Weighted clusters for the spin-1/2 Heisenberg model on a modulated body-centred cubic lattice, J = (1, 0.4, 0.8, −0.5)

Spins 1/2 sit on an infinite body-centred cubic lattice with a periodic pattern of couplings. Its 3D cell has four sites (A1, A2, B1, B2), and A1(1,0,0) is A1 shifted by (1,0,0) cells. Each cell's 16 bonds form four symmetry classes:
class 1, J₁ = 1: A1–A1(1,0,0), A2–A2(0,1,0) (making chains)
class 2, J₂ = 0.4: A1–B1, A1–B1(−1,−1,0), A1–B2, A1–B2(−1,−1,0), A2–B1, A2–B1(1,1,0), A2–B2(0,0,−1), A2–B2(1,1,−1) (making sheets)
class 3, J₃ = 0.8: B1–B1(1,0,0), B1–B1(0,1,0), B2–B2(1,0,0), B2–B2(0,1,0) (making sheets)
class 4, J₄ = −0.5: A1–A1(0,1,0), A2–A2(1,0,0) (making chains)
H = Σ J Sᵢ·Sⱼ counts each bond once, with ħ = 1. Bound the ground-state energy per site, e.

Bounds are rounded outwards (lower ones down, upper ones up), and a tiny safety margin can shift even round values. Unless stated otherwise, gaps and percentages come from the printed numbers.

Let c₁, c₂, c₃, c₄ be the means of ⟨S·S⟩ over each class. Then e = 0.5 c₁ + 0.8 c₂ + 0.8 c₃ − 0.25 c₄. Adding angular momenta shows −c₄ ≥ −1/4 on a bond, 2c₁ + 2c₂ ≥ −3/2 on a four-arm star (A1, B1, B2, A1(1,0,0), A1(−1,0,0)), 4c₃ ≥ −3/2 on a four-arm star (B1, B1(1,0,0), B1(−1,0,0), B1(0,1,0), B1(0,−1,0)) and 2c₁ + 4c₂ ≥ −2 on a six-arm star (A1, B1, B2, A1(1,0,0), A1(−1,0,0), B1(−1,−1,0), B2(−1,−1,0)). Multiplying by 0.25, 0.1, 0.2 and 0.15 and summing gives e ≥ −0.8125.

Any state bounds e from above. These repeat a unit along the given cell vectors, perhaps with commuting or disjoint gates on top, so that interval arithmetic can evaluate them on the infinite lattice.
optimized unit | repeated by | e ≤
16 unentangled spins | (2,0,0) (0,2,0) (0,0,1) | −0.4674
16 spins with 64 commuting gates exp(−iθSᶻSᶻ), one a bond, in local axes | (2,0,0) (0,2,0) (0,0,1) | −0.5834
one 14-site and one 10-site cluster | (2,0,0) (1,3,0) (0,0,1) | −0.5411
one 16-site cluster joined by four 4-site gates | (2,0,0) (0,2,0) (0,0,1) | −0.5855

For Anderson's cluster bound, spread one cell's total couplings, 2 for c₁, 3.2 for c₂, 3.2 for c₃ and −1 for c₄, over the matching terms in a cluster, to make an operator W. Averaged over its symmetry copies, ⟨W⟩ = 4e in the ground state, so e ≥ λ/4 for its lowest eigenvalue λ. The weights can be tuned, and other terms added with weights that cancel over equivalent places, since neither changes that average. These are six of 50 clusters tried with tuned weights, each the best trade-off of bound and simplicity in its size range, except V, picked as a weaker contrast:
I, a square with three of its 22 neighbours: A1, B1, B1(1,0,0), A1(1,0,0), A1(1,1,0), B1(0,−1,0), A1(0,1,0)
II, a square with five of its 22 neighbours: A1, B1, B1(1,0,0), A1(1,0,0), A1(1,1,0), B1(0,−1,0), A1(0,−1,0), A1(0,1,0), A1(2,1,0)
III, a square with seven of its 22 neighbours: A1, B1, B1(1,0,0), A1(1,0,0), A1(1,1,0), A1(0,1,0), B1(1,1,0), B1(0,1,0), B1(0,−1,0), A1(0,−1,0), A1(2,1,0)
IV, a square with nine of its 20 neighbours: A1, B1, A1(1,1,0), A1(1,0,0), A1(0,1,0), B1(0,−1,0), B1(−1,−1,0), B1(−1,0,0), B1(1,0,0), B1(0,1,0), B1(1,1,0), B2, A1(2,1,0)
V, B1 with its eight neighbours and four further sites: B1, A1, A2, A1(1,1,0), A2(−1,−1,0), B1(1,0,0), B1(−1,0,0), B1(0,1,0), B1(0,−1,0), A1(1,0,0), A1(0,1,0), A2(−1,0,0), A2(0,−1,0)
VI, a class-2 square with twelve of its 22 neighbours: A1, B1, A1(1,1,0), B2, A1(1,0,0), A1(0,1,0), A1(−1,0,0), A1(2,1,0), B1(1,0,0), B1(−1,0,0), B2(1,0,0), B2(−1,0,0), B1(0,1,0), B1(0,−1,0), B2(0,1,0), B2(0,−1,0)

The table has certified lower bounds on e, with the number of free weights in brackets. The gap is from a row's best bound to the best trial state's energy, relative to that energy's magnitude, 0.5855.
cluster | sites | bonds by class | equal weights | tuned weights | added pair terms | added four-site terms | gap | seconds
I | 7 | 2+4+2+2 | −0.9036 | −0.8635 (6) | −0.8635 (9) | −0.8635 (15) | 47% | 0.1
II | 9 | 3+6+2+3 | −0.8337 | −0.7760 (10) | −0.7684 (18) | −0.7636 (66) | 30% | 2
III | 11 | 3+8+5+3 | −0.7918 | −0.7206 (15) | −0.7092 (32) | not run | 21% | 2
IV | 13 | 3+11+8+2 | −0.7633 | −0.6940 (20) | −0.6760 (53) | not run | 15% | 16
V | 13 | 4+12+4+4 | −0.7723 | −0.7567 (2) | −0.7543 (6) | not run | 29% | 0.7
VI | 16 | 4+16+8+2 | −0.7185 | −0.6805 (5) | −0.6700 (13) | not run | 14% | 26
On VI, tuned weights close 29% of the gap from −0.7185 and added pair terms 7.9%. The 11 sites of III beat the 13 of V by 0.0451.

Number the sites of VI from 1 to 16. Each row's terms share its weight evenly.
for | terms | equal weight | mean in a ground state of that W | tuned weight
c₁ | 1–5, 3–6 | 1 | −0.422 | 1
c₁ | 1–7, 3–8 | 1 | −0.480 | 1
c₂ | 1–2, 1–4, 2–3, 3–4 | 0.8 | −0.155 | 2.9
c₂ | 5–9, 5–11, 6–10, 6–12 | 0.8 | −0.258 | 0.1
c₂ | 5–14, 5–16, 6–13, 6–15 | 0.8 | −0.298 | 0.1
c₂ | 7–10, 7–12, 8–9, 8–11 | 0.8 | −0.289 | 0.1
c₃ | 2–9, 2–10, 4–11, 4–12 | 1.6 | −0.357 | 1.6
c₃ | 2–13, 2–14, 4–15, 4–16 | 1.6 | −0.363 | 1.6
c₄ | 1–6, 3–5 | −1 | 0.019 | −1
Equal weights let c₂ be −0.298 on 5–14 but −0.155 on the equivalent 1–2. Tuning gives these two terms the weights 0.025 and 0.73, and both means become −0.264 in a mixture of the tuned W's lowest states. For total Sᶻ = 0, 1, 2, 3, 4, W's lowest levels are −2.7226, −2.7226, −2.7226, −2.7120, −2.5310, and no other sector goes below the least of them. With these rounded weights, interval Cholesky factorization proves W ≥ −2.7226, so e ≥ −0.6807. The table's −0.6805 comes from a separate certificate, with the weights tuned to seven decimals.

That optimum still tells apart operators that the lattice makes equivalent. Added terms equalize the sets (a), (b) and (c) in turn, each the best of up to four tried, using five of the eight further free weights.
set | added terms | mean just before its turn | weight
(a) | S·S on 2–4 | 0.183 | −0.487
(a) | S·S on 9–11, 10–12 | 0.231 | 0.359
(a) | S·S on 13–15, 14–16 | 0.231 | 0.128
(b) | S·S on 1–9, 1–11, 3–10, 3–12 | 0.174 | −0.616
(b) | S·S on 2–7, 2–8, 4–7, 4–8 | 0.213 | 0.616
(c) | S·S on 1–10, 1–12, 3–9, 3–11 | 0.154 | −0.957
(c) | S·S on 1–14, 1–16, 3–13, 3–15 | 0.177 | 0.52
(c) | S·S on 2–5, 2–6, 4–5, 4–6 | 0.163 | 0.437
The nine earlier weights are now 1.083, 0.917, 2.459, 0.327, 0.362, 0.052, 1.535, 1.665, −1. With this rounding, W ≥ −2.6809, so e ≥ −0.6703, a gain of 0.0104. With unrounded weights, the three steps bring 36%, 46% and 18% of the gain. The table's −0.6700 comes from a separate certificate, with all 13 free weights tuned to seven decimals.

The best lower bound is the table's entry for VI with added pair terms, whose certificate isn't printed. So −0.6700 ≤ e ≤ −0.5855, which is 0.1181 to 0.2026 below the unentangled state's −0.4674. Diagonalizing 20 sites with periods (2,−1,0) (1,2,0) (0,0,1) gives an uncertified −0.4229, which the upper bound rules out for the infinite lattice.
uncertified mean | optimum of cluster VI | best trial state | difference × coefficient in e
c₁ | −0.4214 | −0.3933 | 0.0141
c₂ | −0.2438 | −0.1972 | 0.0373
c₃ | −0.3360 | −0.3151 | 0.0167
c₄ | −0.0182 | −0.0838 | 0.0164
The last column adds up to 0.0845, which is cluster VI's gap.

Retuning cluster IV, without added terms, at other values of J₃ gives these bounds, beside its uncertified means:
J₃ | e ≥ | c₁ | c₂ | c₃ | c₄
0.2 | −0.4962 | −0.39 | −0.29 | −0.31 | 0.03
0.4 | −0.5599 | −0.40 | −0.28 | −0.33 | 0.03
0.6 | −0.6261 | −0.42 | −0.26 | −0.34 | 0.03
1 | −0.7630 | −0.43 | −0.24 | −0.35 | 0.03
1.2 | −0.8329 | −0.44 | −0.23 | −0.35 | 0.04
1.6 | −0.9747 | −0.45 | −0.21 | −0.36 | 0.05
Used as a trial state at another J₃, the original ground state has energy e + (c₃)(J₃ − 0.8), which can't be below that row's bound. Since e ≤ −0.5855, J₃ = 1.6 gives c₃ ≥ (−0.9747 + 0.5855)/0.8 ≥ −0.487 and J₃ = 0.2 gives c₃ ≤ (−0.4962 + 0.5855)/(−0.6) ≤ −0.148.